Density-matrix bounds for HOB as the O–H bond stretches, (10e, 9o)

The model geometry is linear, with these bond lengths in Å: B–O 1.28; O–H 0.95. From there O–H is set to r = 0.8, 0.95, 1.1, 1.4, 1.6, 1.9 and 2.4 Å, the pieces moving rigidly. At each point H is the Coulomb Hamiltonian of 10 electrons in the 9 natural orbitals of a ¹A₁ CASSCF/def2-SVP solution, with 2 inner orbitals (2 a₁) kept full. This finite model is defined by its integrals in double precision, and its lower bounds say nothing about the continuum.

Orbitals at 0.95 Å (C2v labels; main atomic weights; outer means beyond the valence shells):
1 (a₁): σ on B; B 2s 79%, B 2p 15%
2 (a₁): σ(B–O); O 2s 67%, B 2p 23%
3 (a₁): σ(O–H); O 2p 67%, H 1s 24%
4 (b₁), 5 (b₂): O 2pπ
6 (b₁), 7 (b₂): partly outer O pπ
8 (a₁): σ*(O–H); H 1s 61%, O 2p 20%, non-valence 10%
9 (a₁): σ*(B–O); B 2p 44%, O 2s 19%, non-valence 17%

E(r) is H's lowest singlet eigenvalue, in millihartree (mEh) from −100.015 hartree. The correlation energy will mean its depth below the restricted Hartree–Fock solution of H that is reached from Φ, the closed-shell determinant of these orbitals with most weight in that state. How do the lower bounds hold up along this path, and do MP2 or coupled cluster fall below them?

Energy bounds are rounded outwards (lower ones down, upper ones up), and MP2, CCSD and CCSD(T) energies towards E. The bounds' gaps, and the percentages that follow, come from the printed numbers.

⟨H⟩ is linear in the one- and two-electron density matrices (the moments), so its minimum under conditions that every state obeys is a lower bound, here certified in interval arithmetic. The minimizing moments are called the optimum. With annihilators a, occupations n = a†a and their total N, ⟨B†B⟩ ≥ 0 for any linear combination B of monomials aa (D), a†a† (Q) or a†a (G). For aaa (T1) or a†aa (T2), the three-electron terms cancel in ⟨B†B + BB†⟩ ≥ 0. The moments are spin-invariant, and obey the sum rules ⟨X(N − 10)⟩ = ⟨XS_z⟩ = 0 for X = 1 or a†a.

Full CI gives the trial state Ψ (¹A₁), which is numerically exact, so the gaps below are the lower bounds' own slack.
r | natural occupations | weight of Φ | correlation energy | E ≤
0.8 Å | 2.00 1.99 1.98 1.98 1.98 0.02 0.02 0.02 0.01 | 0.96 | 123 | −92.113
0.95 Å | 2.00 1.99 1.98 1.97 1.97 0.03 0.03 0.02 0.02 | 0.96 | 130 | −129.737
1.1 Å | 2.00 1.99 1.97 1.97 1.97 0.03 0.03 0.03 0.02 | 0.95 | 137 | −114.214
1.4 Å | 2.00 1.99 1.97 1.97 1.95 0.05 0.03 0.03 0.02 | 0.94 | 151 | −44.582
1.6 Å | 1.99 1.97 1.95 1.95 1.53 0.48 0.05 0.05 0.02 | 0.71 | 209 | −21.290
1.9 Å | 2.00 1.97 1.95 1.95 1.24 0.76 0.05 0.05 0.02 | 0.58 | 274 | −29.456
2.4 Å | 2.00 1.97 1.95 1.95 1.10 0.90 0.05 0.05 0.02 | 0.51 | 326 | −36.239

Lower bounds, with each gap as a share of the correlation energy:
r | DQ | DQG | DQG+T1 | DQG+T1+T2
0.8 Å | −918 (671%) | −101.72 (7.8%) | −96.21 (3.3%) | −92.428 (0.26%)
0.95 Å | −1021 (686%) | −140.63 (8.4%) | −134.44 (3.6%) | −130.117 (0.29%)
1.1 Å | −1065 (694%) | −126.64 (9.1%) | −119.64 (4.0%) | −114.669 (0.33%)
1.4 Å | −1131 (719%) | −61.98 (12%) | −52.20 (5.0%) | −45.227 (0.43%)
1.6 Å | −1288 (606%) | −47.8 (13%) | −32.76 (5.5%) | −22.944 (0.79%)
1.9 Å | −1265 (451%) | −51.8 (8.2%) | −39.59 (3.7%) | −30.987 (0.56%)
2.4 Å | −1218 (363%) | −56.4 (6.2%) | −45.26 (2.8%) | −37.639 (0.43%)
mean seconds | 0.3 | 0.5 | 1.1 | 7.8

Next is the DQG optimum, uncertified. An eigenvalue is the least value of a condition's mean square over B with coefficients of norm 1 (– if above −10⁻⁵).
r | DQG gap | largest difference from Ψ's occupations | T1 eigenvalue | T2 eigenvalue | gap closed by T1
0.8 Å | 9.607 | 0.0029 | −0.0040 | −0.0063 | 57%
0.95 Å | 10.893 | 0.0034 | −0.0046 | −0.0071 | 57%
1.1 Å | 12.426 | 0.0056 | −0.0051 | −0.0075 | 56%
1.4 Å | 17.398 | 0.016 | −0.0070 | −0.010 | 56%
1.6 Å | 26.51 | 0.023 | −0.017 | −0.021 | 57%
1.9 Å | 22.344 | 0.032 | −0.016 | −0.018 | 55%
2.4 Å | 20.161 | 0.024 | −0.015 | −0.020 | 55%

At 0.95 Å, Ψ has the leading weights |222220000⟩ 0.958, |222111100⟩ 0.0068, |222022000⟩ 0.0044 (digits are occupations of that point's natural orbitals, in order). The DQG optimum violates T1, for example on orbitals 2 [σ(B–O)], 3 [σ(O–H)], 8 [σ*(O–H)] and 9 [σ*(B–O)]. Take B₁ = a₉↓a₉↑a₈↑ and B₂ = a₈↑a₃↑a₂↓ (braces are anticommutators).
rounded mean of | Ψ | DQG
{B₁†, B₁} = n₈↑n₉↑n₉↓ + (1−n₈↑)(1−n₉↑)(1−n₉↓) = 1 − n₈↑ − n₉↑ − n₉↓ + n₈↑n₉↑ + n₈↑n₉↓ + n₉↑n₉↓ | 0.9785 | 0.9823
{B₂†, B₂} = n₂↓n₃↑n₈↑ + (1−n₂↓)(1−n₃↑)(1−n₈↑) | 0.0012 | −0.0002
{B₁†, B₂} = [n₈↑ + (1−n₈↑)]a†₉↑a†₉↓a₃↑a₂↓ = a†₉↑a†₉↓a₃↑a₂↓ | 0.0157 | 0.0242
The last column's −0.0002 for B₂ is already impossible, and the cross term makes it worse. For B = B₁ − 24B₂, ⟨B†B + BB†⟩ = 0.9823 − 576×0.0002 − 48×0.0242 = −0.2945, against 0.9161 in Ψ. Alone, this 2×2 block gives E ≥ −140.55, closing 0.7% of the gap.

That optimum also violates T2, for example on orbitals 3 [σ(O–H)], 6 [partly outer O pπ] and 8 [σ*(O–H)]. For B = a†₆↓a₈↑a₃↑, {B†, B} = n₃↑(1−n₆↓)n₈↑ + (1−n₃↑)n₆↓(1−n₈↑) = n₆↓ − n₃↑n₆↓ + n₃↑n₈↑ − n₆↓n₈↑ has the mean 0.0011 in Ψ, but −0.0005 in that optimum. Alone, this inequality gains next to nothing.

At 1.6 Å, where the DQG gap is largest in mEh, Ψ has the leading weights |222220000⟩ 0.712, |222202000⟩ 0.216, |221120110⟩ 0.0093. The DQG optimum violates T1, for example on orbitals 3 [π(B–O)] and 7 [π*(B–O)]. For B = a₇↑a₃↓a₃↑, {B†, B} = n₃↑n₃↓n₇↑ + (1−n₃↑)(1−n₃↓)(1−n₇↑) = 1 − n₃↑ − n₃↓ − n₇↑ + n₃↑n₃↓ + n₃↑n₇↑ + n₃↓n₇↑ has the mean 0.002 in Ψ, but −0.005 in that optimum. Alone, this inequality gains next to nothing.

That optimum also violates T2, for example on orbitals 3 [π(B–O)], 6 [mixed σ] and 7 [π*(B–O)]. For B = a†₆↓a₇↑a₃↑, {B†, B} = n₃↑(1−n₆↓)n₇↑ + (1−n₃↑)n₆↓(1−n₇↑) = n₆↓ − n₃↑n₆↓ + n₃↑n₇↑ − n₆↓n₇↑ has the mean 0.002 in Ψ, but −0.005 in that optimum. Alone, this inequality gains next to nothing.

At 2.4 Å, Ψ has the leading weights |222220000⟩ 0.512, |222202000⟩ 0.419, |221120110⟩ 0.0081. The DQG optimum violates T1, for example on orbitals 3 [π(B–O)] and 7 [π*(B–O)]. For B = a₇↑a₃↓a₃↑, {B†, B} = n₃↑n₃↓n₇↑ + (1−n₃↑)(1−n₃↓)(1−n₇↑) = 1 − n₃↑ − n₃↓ − n₇↑ + n₃↑n₃↓ + n₃↑n₇↑ + n₃↓n₇↑ has the mean 0.001 in Ψ, but −0.005 in that optimum. Alone, this inequality gains next to nothing.

MP2, CCSD (iterated from the CISD amplitudes) and CCSD(T) are floating-point values for the same H, on the restricted Hartree–Fock solution that Φ relaxes to. A value below a lower bound is marked with the first rung that shows it. Unmarked values lie above E.
r | HOMO–LUMO gap (hartree) | MP2 | CCSD | CCSD(T)
0.8 Å | 1.29 | −90.68 | −91.28 | −91.58
0.95 Å | 1.23 | −128.46 | −128.76 | −129.10
1.1 Å | 1.01 | −113.22 | −113.04 | −113.46
1.4 Å | 0.64 | −43.92 | −42.60 | −43.54
1.6 Å | 0.28 | 22.7 | −4.1 | −31.1 < DQG+T1+T2
1.9 Å | 0.22 | 36.4 | −13.7 | −59.4 < DQG
2.4 Å | 0.16 | 12.3 | −25.8 | −56.1 < DQG+T1
CCSD(T) is below this H's exact energy at 1.6 Å, 1.9 Å and 2.4 Å, at 1.9 Å by at least −30.987 − (−59.4) = 28.413 mEh (10% of the correlation energy).

One point's lower bound and another's upper bound enclose E(2.4 Å) − E(0.95 Å), which the trial energies put at 93.498.
conditions | at least | at most | width over that
DQG | −56.4 − (−129.737) = 73.337 | −36.239 − (−140.63) = 104.391 | 33%
DQG+T1 | −45.26 − (−129.737) = 84.477 | −36.239 − (−134.44) = 98.201 | 15%
DQG+T1+T2 | −37.639 − (−129.737) = 92.098 | −36.239 − (−130.117) = 93.878 | 1.9%
DQG proves that 0.95 Å is the lowest of these points in this orbital space, whereas DQ cannot rule out 0.8 Å, 1.1 Å, 1.4 Å, 1.6 Å, 1.9 Å or 2.4 Å.